Quenched free energy of a disordered Widom–Rowlinson chain

Two species share an infinite chain, one particle to a site, and unlike ones may not be neighbours. A step adds a site, with weight u or v for a particle of the first or second species, or w if it is empty. Steps are independently of type A with u = 6 or B with u = 2, equally likely, and v = 2 and w = 1 throughout. Bound γ = lim ⟨ln Z⟩/N = −βf per step.

Bounds are rounded outwards (lower ones down, upper ones up), as are the least and greatest ratios below. Gaps come from the printed numbers.

The state is the last site: empty, first or second species. From the old state (row) to the new (column), the transfer matrices are A = [1 6 2; 1 6 0; 1 0 2] and B = [1 2 2; 1 2 0; 1 0 2].

By Jensen, averaging Z itself bounds γ from above: (1/2)A + (1/2)B = [1 4 2; 1 4 0; 1 0 2] has the characteristic polynomial λ³ − 7λ² + 8λ + 8 and top eigenvalue 5.1413, so γ ≤ 1.6374. Multiplying each type's matrix by some c > 0 only adds ⟨ln c⟩ to γ, but can improve this annealed bound (Morita). Annealing shifts the types' frequencies to 0.680 and 0.320, and c = (1, 2) counters that. It gives [3 10 6; 3 10 0; 3 0 6]/2, with eigenvalue 6.8141, and subtracting (1/2) ln 2 leaves γ ≤ 1.5725. Such weights on runs of 2, 3 and 4 steps give 1.572252, 1.572185 and 1.5721685. From below, ln Z is convex in the entries' logarithms, so each entry may be replaced by its geometric mean: [1 3.4641 2; 1 3.4641 0; 1 0 2] has eigenvalue 4.6569, and γ ≥ 1.5383.

End the product of matrices with the column e = (4, 4, 1), which doesn't change γ. A step M after the k steps W multiplies Z by a weighted mean of the ratios of WMe's components to We's, whatever came earlier. So the mean logarithms of the least and greatest ratio bound γ.
k = 0: Ae = (30, 28, 6): 6 to 15/2; Be = (14, 12, 6): 3 to 6. So (1/2) ln 6 + (1/2) ln 3 ≤ γ ≤ (1/2) ln(15/2) + (1/2) ln 6, or 1.445 ≤ γ ≤ 1.904.
k = 1: AAe = (210, 198, 42): 7 to 99/14; ABe = (98, 86, 26): 43/14 to 13/3; BAe = (98, 86, 42): 7 to 43/6; BBe = (50, 38, 26): 19/6 to 13/3. So (1/2) ln 7 + (1/4) ln(43/14) + (1/4) ln(19/6) ≤ γ ≤ (1/4) ln(99/14) + (1/2) ln(13/3) + (1/4) ln(43/6), or 1.541 ≤ γ ≤ 1.715.
k = 2: AAAe = (1482, 1398, 294): 7 to 233/33; AABe = (666, 614, 150): 307/99 to 25/7; ABAe = (698, 614, 182): 7 to 307/43; ABBe = (330, 278, 102): 139/43 to 51/13; BAAe = (690, 606, 294): 7 to 303/43; BABe = (322, 270, 150): 135/43 to 25/7; BBAe = (354, 270, 182): 7 to 135/19; BBBe = (178, 126, 102): 63/19 to 51/13. So 1.553 ≤ γ ≤ 1.640.
k = 3: AAAAe = (10458, 9870, 2070): 345/49 to 7.061; AAABe = (4650, 4350, 966): 725/233 to 23/7; AABAe = (4746, 4382, 1062): 177/25 to 7.137; AABBe = (2202, 1998, 534): 999/307 to 89/25; ABAAe = (4914, 4326, 1278): 639/91 to 7.046; ABABe = (2242, 1942, 622): 971/307 to 311/91; ABBAe = (2338, 1974, 718): 359/51 to 987/139; ABBBe = (1138, 934, 382): 467/139 to 191/51; BAAAe = (4866, 4278, 2070): 345/49 to 713/101; BAABe = (2194, 1894, 966): 947/303 to 23/7; BABAe = (2290, 1926, 1062): 177/25 to 107/15; BABBe = (1090, 886, 534): 443/135 to 89/25; BBAAe = (2490, 1902, 1278): 639/91 to 317/45; BBABe = (1162, 862, 622): 431/135 to 311/91; BBBAe = (1258, 894, 718): 359/51 to 149/21; BBBBe = (634, 430, 382): 215/63 to 191/51. The unrounded ratios give 1.563 ≤ γ ≤ 1.606.

Gaps are relative to the plain annealed bound's excess over the last row's midpoint, 0.0652.
k | sequences | γ ≥ | γ ≤ | gap | time
3 | 16 | 1.563 | 1.606 | 66% | <0.01 s
4 | 32 | 1.567 | 1.589 | 34% | <0.01 s
5 | 64 | 1.569 | 1.581 | 18% | <0.01 s
6 | 128 | 1.5710 | 1.5764 | 8.3% | <0.01 s
7 | 256 | 1.5715 | 1.5743 | 4.3% | <0.01 s
8 | 512 | 1.5718 | 1.5733 | 2.3% | <0.01 s
10 | 2,048 | 1.57208 | 1.57244 | 0.55% | 0.01 s
12 | 8,192 | 1.572143 | 1.572233 | 0.14% | 0.05 s
14 | 32,768 | 1.572157 | 1.572181 | 0.037% | 0.2 s
16 | 131,072 | 1.5721612 | 1.5721672 | 0.0092% | 0.8 s
18 | 524,288 | 1.5721621 | 1.5721638 | 0.0026% | 3 s

The periodic chain AB = [9 14 6; 7 14 2; 3 2 6] grows at 1.5627 per step, below γ. Long pure stretches, with eigenvalues 7.0593 and (3 + √17)/2, give 1.6123, above γ.